An angle-dependent inverse-square term in three dimensions

(a) In polar coordinates in three dimensions, let K = −∇² + 4r² + V(θ)/r² with V = 2 + (1/4) cos θ + cos²θ (ħ²/2m = 1). Decide whether K is bounded below, and if so enclose its lowest energy E₀.
(b) As in (a), with V = 2 + cos θ + cos²θ.
(c) As in (a), with V = 3 + 2 cos θ + cos²θ.

Bounds are rounded outwards (lower ones down, upper ones up). Gaps and percentages come from the rounded numbers as printed.

(a) Let Λ be the lowest level of the angular operator H = L² + V. The radial problem has Λ/r², so by Hardy's inequality K is bounded below if Λ > −1/4, and not if Λ < −1/4. The ground state of H has no node, so work among functions of θ alone. The angular Laplacian is Δψ = ψ″ + ψ′ cot θ, with weight sin θ. With c = cos θ ∈ [−1, 1], V = c² + c/4 + 2.

For real W(θ), integrating ‖ψ′ + Wψ‖² by parts gives H = A†A + U, with A = d/dθ + W and U = V + div W − W², where div W = W′ + W cot θ. As A†A ≥ 0, Λ ≥ inf U, and a number lies under U if the difference can be written with no negative term. With W = ac sin θ, U = a²c⁴ + (−a² + 3a + 1)c² + c/4 + 2 − a, and inf U is largest near a = −0.249. For W = −(c/4) sin θ,
  div W = 1/4 − 3c²/4 and W² = c²/16 − c⁴/16
  U = c⁴/16 + 3c²/16 + c/4 + 9/4
  U − 13/6 = c⁴/16 + 3c²/16 + c/4 + 1/12 = (3/16)(c + 2/3)² + c⁴/16 ≥ 0
so Λ ≥ 13/6 > 2.166.

Take ψ = 1 − c/5, so that ψ′ = (1/5) sin θ. Averaging over the normalized measure, ⟨cⁿ⁺²⟩/⟨cⁿ⟩ = (n + 1)/(n + 3) and odd moments vanish, so ⟨c²⟩ = 1/3 and ⟨c⁴⟩ = 1/5. Then
  norm = ⟨c²/25 − 2c/5 + 1⟩ = 1/75 + 1 = 76/75
  kinetic = ⟨−c²/25 + 1/25⟩ = −1/75 + 1/25 = 2/75
  potential = ⟨c⁴/25 − 39c³/100 + 49c²/50 − 11c/20 + 2⟩ = 1/125 + 49/150 + 2 = 1751/750
and Λ ≤ (2/75 + 1751/750)/(76/75) = 1771/760 < 2.331.

So K is bounded below. Its Friedrichs extension has E₀ = 4(1 + √(Λ + 1/4)), which increases with Λ: E₀ ≥ 4(1 + √(29/12)) = 4 + 2√87/3 > 10.218 and E₀ ≤ 4(1 + √(1961/760)) = 4 + √372590/95 < 10.426.

So 10.218 ≤ E₀ ≤ 10.426, a gap of 2.0% of E₀ itself. Numerically (uncertified) E₀ ≈ 10.4008. On the same scale the lower bound misses it by 1.8%, and the upper by 0.24%.

(b) With c = cos θ ∈ [−1, 1], V = c² + c + 2.

With W = (bc + a) sin θ, U = b²c⁴ + 2abc³ + (a² − b² + 3b + 1)c² + (−2ab + 2a + 1)c − a² − b + 2, and inf U is largest near a = −0.389 and b = −0.310. For W = (−3c/10 − 19/50) sin θ,
  div W = −9c²/10 − 19c/25 + 3/10 and W² = −9c⁴/100 − 57c³/250 − 34c²/625 + 57c/250 + 361/2500
  U = 9c⁴/100 + 57c³/250 + 193c²/1250 + 3c/250 + 5389/2500
  U − 43/20 = (9/100)c²(c + 19/15)² + (1/100)(c + 3/5)² + 1/500 ≥ 0
so Λ ≥ 43/20 = 2.15.

Take ψ = 1 − 2c/5 − c²/10, so that ψ′ = (c/5 + 2/5) sin θ. Averaging over the normalized measure, ⟨cⁿ⁺²⟩/⟨cⁿ⟩ = (n + 1)/(n + 3) and odd moments vanish, so ⟨c²⟩ = 1/3, ⟨c⁴⟩ = 1/5 and ⟨c⁶⟩ = 1/7. Then
  norm = ⟨c⁴/100 + 2c³/25 − c²/25 − 4c/5 + 1⟩ = 1/500 − 1/75 + 1 = 1483/1500
  kinetic = ⟨−c⁴/25 − 4c³/25 − 3c²/25 + 4c/25 + 4/25⟩ = −1/125 − 1/25 + 4/25 = 14/125
  potential = ⟨c⁶/100 + 9c⁵/100 + 3c⁴/50 − 17c³/25 + 3c²/25 − 3c/5 + 2⟩ = 1/700 + 3/250 + 1/25 + 2 = 7187/3500
and Λ ≤ (14/125 + 7187/3500)/(1483/1500) = 22737/10381 < 2.19026.

So K is bounded below. Its Friedrichs extension has E₀ = 4(1 + √(Λ + 1/4)), which increases with Λ: E₀ ≥ 4(1 + √(12/5)) = 4 + 8√15/5 > 10.19677 and E₀ ≤ 4(1 + √(101329/41524)) < 10.24853.

So 10.19677 ≤ E₀ ≤ 10.24853, a gap of 0.51% of E₀ itself. Numerically (uncertified) E₀ ≈ 10.247796. On the same scale the lower bound misses it by 0.50%, and the upper by 0.0072%.

(c) With c = cos θ ∈ [−1, 1], V = c² + 2c + 3.

With W = (bc + a) sin θ, U = b²c⁴ + 2abc³ + (a² − b² + 3b + 1)c² + (−2ab + 2a + 2)c − a² − b + 3, and inf U is largest near a = −0.723 and b = −0.324. For W = (−3c/10 − 7/10) sin θ,
  div W = −9c²/10 − 7c/5 + 3/10 and W² = −9c⁴/100 − 21c³/50 − 2c²/5 + 21c/50 + 49/100
  U = 9c⁴/100 + 21c³/50 + c²/2 + 9c/50 + 281/100
  U − 251/90 = (c + 1/4)²[(c + 1)(9c/100 + 57/200) + 67/3392] + (9/4240)(c + 71/72)² ≥ 0
so Λ ≥ 251/90 > 2.788.

Take ψ = 1 − 3c/4, so that ψ′ = (3/4) sin θ. Averaging over the normalized measure, ⟨cⁿ⁺²⟩/⟨cⁿ⟩ = (n + 1)/(n + 3) and odd moments vanish, so ⟨c²⟩ = 1/3 and ⟨c⁴⟩ = 1/5. Then
  norm = ⟨9c²/16 − 3c/2 + 1⟩ = 3/16 + 1 = 19/16
  kinetic = ⟨−9c²/16 + 9/16⟩ = −3/16 + 9/16 = 3/8
  potential = ⟨9c⁴/16 − 3c³/8 − 5c²/16 − 5c/2 + 3⟩ = 9/80 − 5/48 + 3 = 361/120
and Λ ≤ (3/8 + 361/120)/(19/16) = 812/285 < 2.850.

So K is bounded below. Its Friedrichs extension has E₀ = 4(1 + √(Λ + 1/4)), which increases with Λ: E₀ ≥ 4(1 + √(547/180)) = 4 + 2√2735/15 > 10.972 and E₀ ≤ 4(1 + √(3533/1140)) < 11.042.

So 10.972 ≤ E₀ ≤ 11.042, a gap of 0.63% of E₀ itself. Numerically (uncertified) E₀ ≈ 11.0378. On the same scale the lower bound misses it by 0.60%, and the upper by 0.038%.